Order of two Bloch levels at Γ in a body-centred cubic lattice with space group Im3̄m

A particle in the infinite continuum has H = −∇² + V, with

V = −0.4 C₁ + 0.6 C₂
C₁ = cos 2x + cos 2y + cos 2z
C₂ = cos 2x cos y cos z + cyclic

Lengths are in units of a/2π and energies of (2πħ/a)²/2m, for a cube of side a. Reciprocal vectors G = (h, j, l) have integer entries with h + j + l even, and |G|² = h² + j² + l².

At Bloch vector k = (0, 0, 0), sector A is even under (x, y, z) → (−x, y, z) and (x, y, −z), and odd under (x, −z, −y). Sector B is even under (x, y, −z) and (x, −z, −y), and odd under (−x, y, z). Bound their lowest levels, E_A and E_B, and Δ = E_B − E_A. “+ cyclic” adds the two images, under x → y → z → x, of all the terms before it in its sum.

Bounds and percentage ranges are rounded outwards (lower limits down, upper ones up), and each term in a sum's upper bound is rounded up. Percentages, and bounds on Δ for this V, come from the printed numbers.

Term by term V ≥ −(0.4×3 + 0.6×3) = −3, and subdividing the cell proves V ≥ v = −1.81.

Sector A has symmetrized waves of kinetic energy 2, 4, 6, …, of which nine are needed.

function | kinetic energy t | mean square
f₁ = cos x cos y − cos x cos z | 2 | 1/2
f₂ = cos 2y − cos 2z | 4 | 1
f₃ = cos x cos 2y cos z − cos x cos y cos 2z | 6 | 1/4
f₄ = cos 2x cos 2y − cos 2x cos 2z | 8 | 1/2
f₅ = cos 3x cos y − cos 3x cos z | 10 | 1/2
f₆ = cos x cos 3y − cos x cos 3z | 10 | 1/2
f₇ = cos 3y cos z − cos y cos 3z | 10 | 1/2
f₈ = cos 3x cos 2y cos z − cos 3x cos y cos 2z | 14 | 1/4
f₉ = cos 2x cos 3y cos z − cos 2x cos y cos 3z | 14 | 1/4

C₁f₁ = f₁ − f₃ + (1/2) f₅ + (1/2) f₆
C₂f₁ = −(1/4) f₁ − (1/4) f₂ + (1/4) f₃ − (1/4) f₄ − (1/4) f₅ + (1/4) f₇ + (1/4) f₈ + (1/4) f₉
Vf₁ = −0.55 f₁ − 0.15 f₂ + 0.55 f₃ − 0.15 f₄ − 0.35 f₅ − 0.2 f₆ + 0.15 f₇ + 0.15 f₈ + 0.15 f₉

So f₁ has energy θ = 2 − 0.55 = 1.45, and squared couplings (after normalization) w₂ = 0.15²×2 = 0.045, w₃ = 0.55²/2 = 0.15125, w₄ = 0.15² = 0.0225, w₅ = 0.35² = 0.1225, w₆ = 0.2² = 0.04, w₇ = 0.15² = 0.0225, w₈ = 0.15²/2 = 0.01125 and w₉ = 0.15²/2 = 0.01125. W = V − v is nonnegative with mean 1.26 in f₁, so Cauchy–Schwarz gives W ≥ |Wf₁⟩⟨Wf₁|/⟨f₁, Wf₁⟩ (Aronszajn). This rank-one term lifts the lowest level of −∇² + v from 0.19 to at least E, for any E between that and the next level, 2.19, at which Σ w/(t + v − E) ≤ 1.26²/(E − 0.19) − 1.26. At E = 1.32 the left side is 0.045/0.87 + 0.15125/2.87 + 0.0225/4.87 + 0.185/6.87 + 0.0225/10.87 ≤ 0.052 + 0.053 + 0.005 + 0.027 + 0.003 = 0.140 and the right is at least 0.144, so E_A ≥ 1.32. V averages −0.475 in f₃, so f₁ + u f₃ has energy (1.45 + 0.55 u + 2.7625 u²)/(1 + 0.5 u²), and u = −0.13 gives E_A ≤ 1.42.

Sector B starts at t = 2, 4, 6, …, of which nine are needed.

function | t | mean square
g₁ = sin x cos y + sin x cos z | 2 | 1/2
g₂ = sin 2x cos y cos z | 6 | 1/8
g₃ = sin x cos 2y cos z + sin x cos y cos 2z | 6 | 1/4
g₄ = sin 2x cos 2y + sin 2x cos 2z | 8 | 1/2
g₅ = sin 3x cos y + sin 3x cos z | 10 | 1/2
g₆ = sin x cos 3y + sin x cos 3z | 10 | 1/2
g₇ = sin 2x cos 2y cos 2z | 12 | 1/8
g₈ = sin 3x cos 2y cos z + sin 3x cos y cos 2z | 14 | 1/4
g₉ = sin 2x cos 3y cos z + sin 2x cos y cos 3z | 14 | 1/4

C₁g₁ = g₃ + (1/2) g₅ + (1/2) g₆
C₂g₁ = −(1/4) g₁ + (1/2) g₂ − (1/4) g₃ + (1/4) g₄ + (1/4) g₅ + (1/2) g₇ + (1/4) g₈ + (1/4) g₉
Vg₁ = −0.15 g₁ + 0.3 g₂ − 0.55 g₃ + 0.15 g₄ − 0.05 g₅ − 0.2 g₆ + 0.3 g₇ + 0.15 g₈ + 0.15 g₉

Here θ = 2 − 0.15 = 1.85, and w₂ = 0.3²/4 = 0.0225, w₃ = 0.55²/2 = 0.15125, w₄ = 0.15² = 0.0225, w₅ = 0.05² = 0.0025, w₆ = 0.2² = 0.04, w₇ = 0.3²/4 = 0.0225, w₈ = 0.15²/2 = 0.01125 and w₉ = 0.15²/2 = 0.01125. Now W has mean 1.66, and E = 1.766 lies between 0.19 and 2.19. The sum is 0.17375/2.424 + 0.0225/4.424 + 0.0425/6.424 + 0.0225/8.424 + 0.0225/10.424 ≤ 0.0717 + 0.0051 + 0.0067 + 0.0027 + 0.0022 = 0.0884, against 1.66²/1.576 − 1.66 ≥ 0.0884, so E_B ≥ 1.766. V averages −0.075 in g₃, so g₁ + u g₃ has energy (1.85 − 0.55 u + 2.9625 u²)/(1 + 0.5 u²), and u = 0.13 gives E_B ≤ 1.814.

So far 0.346 ≤ Δ ≤ 0.494, which already puts A lower. Now let P project on a sector's n functions of least kinetic energy, listed above or not. Ritz's upper bound ignores the rest. Schur's lower bound keeps the couplings to them, but lowers V to −1.81 among them. Aronszajn's lowers W = V + 1.81 ≥ 0 to WP(PWP)⁻¹PW, and also bounds the second level, which Temple's inequality needs.

sector | n | Ritz (upper) | Schur | Aronszajn | Temple | (upper − best lower)/splitting | time
A | 1 | 1.45 | 1.31 | 1.32 | 0.92 | 31% | 4 ms
A | 3 | 1.399 | 1.361 | 1.363 | 1.299 | 8.5% | 4 ms
A | 7 | 1.3710 | 1.3673 | 1.3674 | 1.3555 | 0.85% | 5 ms
A | 16 | 1.367846 | 1.367811 | 1.367812 | 1.367550 | 0.0080% | 5 ms
A | 38 | 1.36781393 | 1.36781390 | 1.36781390 | 1.36781354 | 7.1×10⁻⁶% | 8 ms
B | 1 | 1.850 | 1.761 | 1.766 | 1.015 | 20% | 6 ms
B | 4 | 1.807 | 1.787 | 1.787 | 1.747 | 4.7% | 3 ms
B | 11 | 1.791325 | 1.791227 | 1.791228 | 1.790594 | 0.023% | 5 ms
B | 26 | 1.7912384 | 1.7912363 | 1.7912363 | 1.7912130 | 0.00050% | 7 ms

Hence 0.42342237 ≤ Δ ≤ 0.42342450, and A is lower. Among all the levels at this k (uncertified), E_A is shared by bands 2 and 3 and E_B is shared by bands 4 to 6.

First-order perturbation theory gives Δ = 0.4. Second order gives 1.45 − 0.045/2 − 0.15125/4 − 0.0225/6 − 0.185/8 − 0.0225/12 ≈ 1.360938 for A, which is provably too low, by about 1.6% of |Δ|. For B it gives 1.85 − 0.17375/4 − 0.0225/6 − 0.0425/8 − 0.0225/10 − 0.0225/12 ≈ 1.793375, which is provably too high, by 0.50% to 0.51% of |Δ|.

By Hellmann–Feynman, ⟨C⟩ is a level's slope in that term's amplitude. The means in the converged states are uncertified, and the last column is proved.

term | mean in f₁ | in state A | in g₁ | in state B | Δ without the term
C₁ | 1 | 1.19 | 0 | 0.17 | [0.0155, 0.0156]
C₂ | −1/4 | −0.38 | −1/4 | −0.33 | [0.399, 0.400]